Magnetization steps of spins 1/2 on a triangulated polyhedron with 10 vertices

All 10 sites have spin s = 1/2. H = Σ J Sᵢ·Sⱼ over 24 bonds:
J = 1 on the path 1–2–…–10, 1–4, 1–9, 2–4, 2–7, 2–9, 2–10, 3–6, 3–7, 4–6, 4–9, 5–8, 5–9, 6–8, 7–10, 8–10
Bound the lowest energy E(S) of each total spin. With M the total Sᶻ, which M are provably the ground state's in H − hM?

Bounds on E(S) are rounded outwards (lower ones down, upper ones up), and the largest ε is rounded up. Gaps, steps and percentages come from the printed numbers.

The polarized state has E(5) = 24×0.25 = 6. A magnon Σ uᵢS⁻ᵢ lowers this by ε if εuᵢ = Σⱼ J sⱼ(uᵢ − uⱼ). Here Σⱼ J sⱼ is 1.5 on {1}, 3 on {2,4,9}, 2 on {3,5,10} and 2.5 on {6,7,8}, which leads to ε(ε − 5/2)(ε² − (9/2)ε + 4)(ε³ − (17/2)ε² + (91/4)ε − 149/8)² = 0. The largest ε is the top root of ε³ − (17/2)ε² + (91/4)ε − 149/8, just under 3.8278 (2-fold). Magnons are bosons whose hard cores and SᶻSᶻ repulsion (J > 0) only raise the energy, so E(5 − k) ≥ 6 − 3.8278k, and ε is the saturation field.

For S = 2, split H − (69/34)M into solvable pieces, whose minima add up to a lower bound. S(A) sums the spins on the sites A, and a ⊗ b → c gives the sizes of two spins and of their sum. M′ is a piece's own M:
  (5/34) S₂·S(1,3) − (15/68)M′ is least at 1/2 ⊗ 1 → 1/2: (5/34)×(−1) − (15/68)×(1/2) = −35/136; likewise S₂·S(1,10), S₄·S(1,3), S₄·S(1,5), S₉·S(1,5) and S₉·S(1,10)
  (1/17) S₂·S(3,10) − (3/34)M′ is least at 1/2 ⊗ 1 → 1/2: (1/17)×(−1) − (3/34)×(1/2) = −7/68; likewise S₄·S(3,5) and S₉·S(5,10)
  (5/34) S(2,3,4)² − (9/68)M′ is least at spin 1/2: (5/34)×(3/4) − (9/68)×(1/2) = 3/68; likewise S(2,9,10)² and S(4,5,9)²
  (1/4) S(2,3,7)² − (9/34)M′ is least at spin 1/2: (1/4)×(3/4) − (9/34)×(1/2) = 15/272; likewise S(2,7,10)², S(3,4,6)², S(4,5,6)², S(5,8,9)² and S(8,9,10)²
  (1/4) S(3,6,7)² − (3/4)M′ is least at spin 1/2: (1/4)×(3/4) − (3/4)×(1/2) = −3/16; likewise S(5,6,8)² and S(7,8,10)²
  (1/4) S(6,7,8)² is least at spin 1/2: (1/4)×(3/4) = 3/16
  (6/17) S(1,2,4,9)² − (12/17)M′ is least at spin 0: (6/17)×0 − (12/17)×0 = 0
Bonds in several pieces get their full J: 12/17 + 2×5/34 = 1 on 1–2; 1/2 + 5/17 + 5/34 + 1/17 = 1 on 2–3; 12/17 + 5/17 = 1 on 2–4; 2×1/2 = 1 on 2–7, 3–6, 6–7 (and bonds equivalent by symmetry). The pieces' fields total 12/17 + 6×15/68 = 69/34 on 1; 12/17 + 2×9/34 + 2×15/68 + 2×9/68 + 3/34 = 69/34 on 2, 4, 9; 3/4 + 2×9/34 + 2×15/68 + 9/68 + 2×3/34 = 69/34 on 3, 5, 10; 2×3/4 + 2×9/34 = 69/34 on 6, 7, 8. Subtract the squares' s(s+1) terms, 261/34. The sum is −6×35/136 − 3×7/68 + 3×3/68 + 6×15/272 − 3×3/16 + 3/16 − 261/34 = −321/34, so at M = S, E(S) ≥ −321/34 + (69/34)S.

A moment bound minimizes ⟨H⟩ requiring only ⟨O†O⟩ ≥ 0 for spin polynomials O of a given degree (at degree 3, scalars and vectors on connected sites), and that S² acts as S(S+1) in the moments used. From degree 2 it also uses two facts about a sector's lowest state: ⟨[H, Sᵢ·Sⱼ×Sₖ]⟩ = 0, and ⟨[O, [H, O]]⟩ ≥ 0 for O = Σ c Sᵢ·Sⱼ. At S = 2 the sizes are 12 (<0.1 s), 132 (0.1 s) and 664 (1 s) moments. Certified bounds on E(S), with the pieces retuned for each S:
S | multiplets | magnons ≥ | pieces ≥ | degree 1 ≥ | degree 2 ≥ | degree 3 ≥ | trial ≤
4 | 9 | 2.172 | 1.826 | −2.079 | 2.143 | 2.172 | 2.173
3 | 35 | −1.656 | −2.000 | −4.688 | −1.039 | −0.919 | −0.908
2 | 75 | −5.484 | −5.383 | −6.453 | −3.337 | −3.267 | −3.262
1 | 90 | −9.312 | −6.000 | −7.364 | −4.563 | −4.369 | −4.280
0 | 42 | −13.139 | −6.000 | −7.150 | −4.931 | −4.761 | −4.755

Relative to the spectrum's width, about 6 + 4.755 = 10.755, the worst gaps to the trial energies are 78% for magnons (at S = 0), 20% for pieces (at S = 2), 40% for degree 1 (at S = 4), 2.6% for degree 2 (at S = 1) and 0.83% for degree 3 (at S = 1).

M = S is lowest wherever its trial energy − hS is below the lower bound − hS′ of every other spin S′. That proves these steps below saturation:
  M = 0 between h = 0 and −4.369 + 4.755 = 0.386
  M = 1 between h = −4.28 + 4.761 = 0.481 and −3.267 + 4.28 = 1.013
  M = 2 between h = −3.262 + 4.369 = 1.107 and −0.919 + 3.262 = 2.343
  M = 3 between h = −0.908 + 3.267 = 2.359 and 2.172 + 0.908 = 3.08
  M = 4 between h = 2.173 + 0.919 = 3.092 and 6 − 2.173 = 3.827
The widest of these, at 2/5 of the full M, spans 32% of the saturation field.